Barta's bound for the Heisenberg model on an 18-site fragment of the honeycomb lattice

For 18 spins 1/2, H = Σ Sᵢ·Sⱼ over 19 bonds: 1–2, 2–4, 3–5, 4–5, 4–8, 5–9, 6–7, 6–10, 7–11, 8–12, 9–10, 9–13, 10–14, 11–15, 12–13, 12–17, 13–18, 14–15, 16–17. Bound the lowest energy E with total Sᶻ = 1, and the step from E to the lowest energy with Sᶻ = 2.

Bounds are rounded outwards (lower ones down, upper ones up) unless marked “about”. Errors and the step's range come from the printed bounds.

Rotating the sublattice {2,5,7,8,10,13,15,17} by π about z (Marshall) makes every exchange element −1/2, so E ≥ min Hψ/ψ for any ψ > 0 on the 43,758 configurations with 8 spins down. By Lieb–Mattis the ground state has spin (10 − 8)/2 = 1, so E is its energy. If a counts antiparallel bonds, ψ = 1 has Hψ/ψ = 4.75 − a. As a is at most 19 and averages 19×2×8×10/(18×17) = 1520/153, −14.25 ≤ E ≤ −5.184.

Take ψ = tᵃ with t = 1.35. Exchanging an antiparallel bond's spins adds −½t^(the change in a) to the diagonal energy. The worst configuration at each a:
a | configurations | down spins of the worst | Hψ/ψ
19 | 1 | {2,5,7,8,10,13,15,17} | −4.75 − ½(2t⁻¹ + 6t⁻² + 6t⁻³ + 5t⁻⁴) ≥ −9.109
18 | 3 | {2,5,6,8,11,13,14,17} | −4.25 − ½(4t⁻¹ + 8t⁻² + 4t⁻³ + 2t⁻⁴) ≥ −9.041
17 | 21 | {2,5,7,10,12,13,15,16} | −3.75 − ½(t + 1 + 4t⁻¹ + 7t⁻² + 2t⁻³ + 2t⁻⁴) ≥ −9.035
16 | 127 | {2,5,6,11,12,13,14,16} | −3.25 − ½(t + 2 + 6t⁻¹ + 7t⁻²) ≥ −9.068
15 | 462 | {2,5,7,8,9,13,15,17} | −2.75 − ½(t⁴ + 4 + 2t⁻¹ + 4t⁻² + 4t⁻³) ≥ −9.062
14 | 1295 | {2,5,7,8,9,13,15,16} | −2.25 − ½(t⁴ + t + 5 + 2t⁻¹ + 3t⁻² + 2t⁻³) ≥ −9.056
13 | 2971 | {1,5,7,8,9,13,15,16} | −1.75 − ½(t⁴ + 2t + 6 + 2t⁻¹ + 2t⁻²) ≥ −9.051
12 | 5220 | {2,4,5,7,9,13,15,17} | −1.25 − ½(t⁴ + t³ + t² + t + 4 + 2t⁻¹ + 2t⁻²) ≥ −9.017
11 | 7184 | {2,4,5,7,9,13,15,16} | −0.75 − ½(t⁴ + t³ + 2t² + 2t + 3 + 2t⁻²) ≥ −8.863
10 | 8095 | {1,3,7,8,10,12,14,17} | −0.25 − ½(t⁴ + t³ + 3t² + 2t + 1 + t⁻¹ + t⁻²) ≥ −8.370
9 | 7381 | {2,4,5,7,9,11,13,16} | 0.25 − ½(t⁴ + t³ + 4t² + 2t + 1) ≥ −8.136
8 | 5496 | {1,3,6,8,10,12,14,17} | 0.75 − ½(2t⁴ + t³ + 3t² + 2t) ≥ −7.886
7 | 3346 | {2,4,6,8,10,12,14,17} | 1.25 − ½(3t⁴ + 2t² + 2t) ≥ −6.905
6 | 1535 | {1,3,5,7,9,11,13,18} | 1.75 − ½(3t⁴ + 2t² + t) ≥ −5.730
5 | 479 | {3,5,7,9,11,13,15,18} | 2.25 − ½(3t⁴ + 2t²) ≥ −4.555
4 | 113 | {3,5,6,7,9,10,13,18} | 2.75 − ½(2t⁴ + t³ + t²) ≥ −2.713
3 | 27 | {1…5,9,13,18} | 3.25 − ½(2t⁴ + t³) ≥ −1.302
2 | 2 | {1,2,6,7,10,11,14,15} | 3.75 − ½(t⁴ + t³) ≥ 0.859
So E ≥ −9.109. Raising t worsens the row a = 15, and lowering it a = 19. Numerically, those values of a hold 17% and 6.3% of the true state's weight.

For comparison, H is the sum of the stars of 2 and 3 bonds around {2,5,7,8,10,13,15,17}, with the minima −(2 + 2)/4 and −(3 + 2)/4, so E ≥ −5×1 − 3×1.25 = −8.75.

The eigenvector certifies −8.03336 ≤ E ≤ −8.03335. Barta's and Rayleigh's bounds, each optimized, with parameters counted after symmetry and errors relative to that upper end:
  tᵃ (1 parameter): −9.072 (13%) and −7.374 (8.2%)
  a factor per bond and site (20 parameters, 0.5 s): −8.490 (5.7%) and −7.692 (4.2%)
  + pairs at distance 2 (35 parameters, 0.7 s): −8.379 (4.3%) and −7.855 (2.2%)
  + all pairs (72 parameters, 7 s): −8.265 (2.9%) and −8.005 (0.35%)
Rayleigh's best t is about 1.634, and at its unrounded value Barta's bound is about −14.2.

With 7 spins down, such functions give [−7.591, −7.258]. So by them alone the step lies between −7.591 + 8.005 = 0.414 and −7.258 + 8.265 = 1.007. That sector's eigenvector certifies [−7.29211, −7.29210], and the two eigenvectors narrow the difference to [0.74124, 0.74126].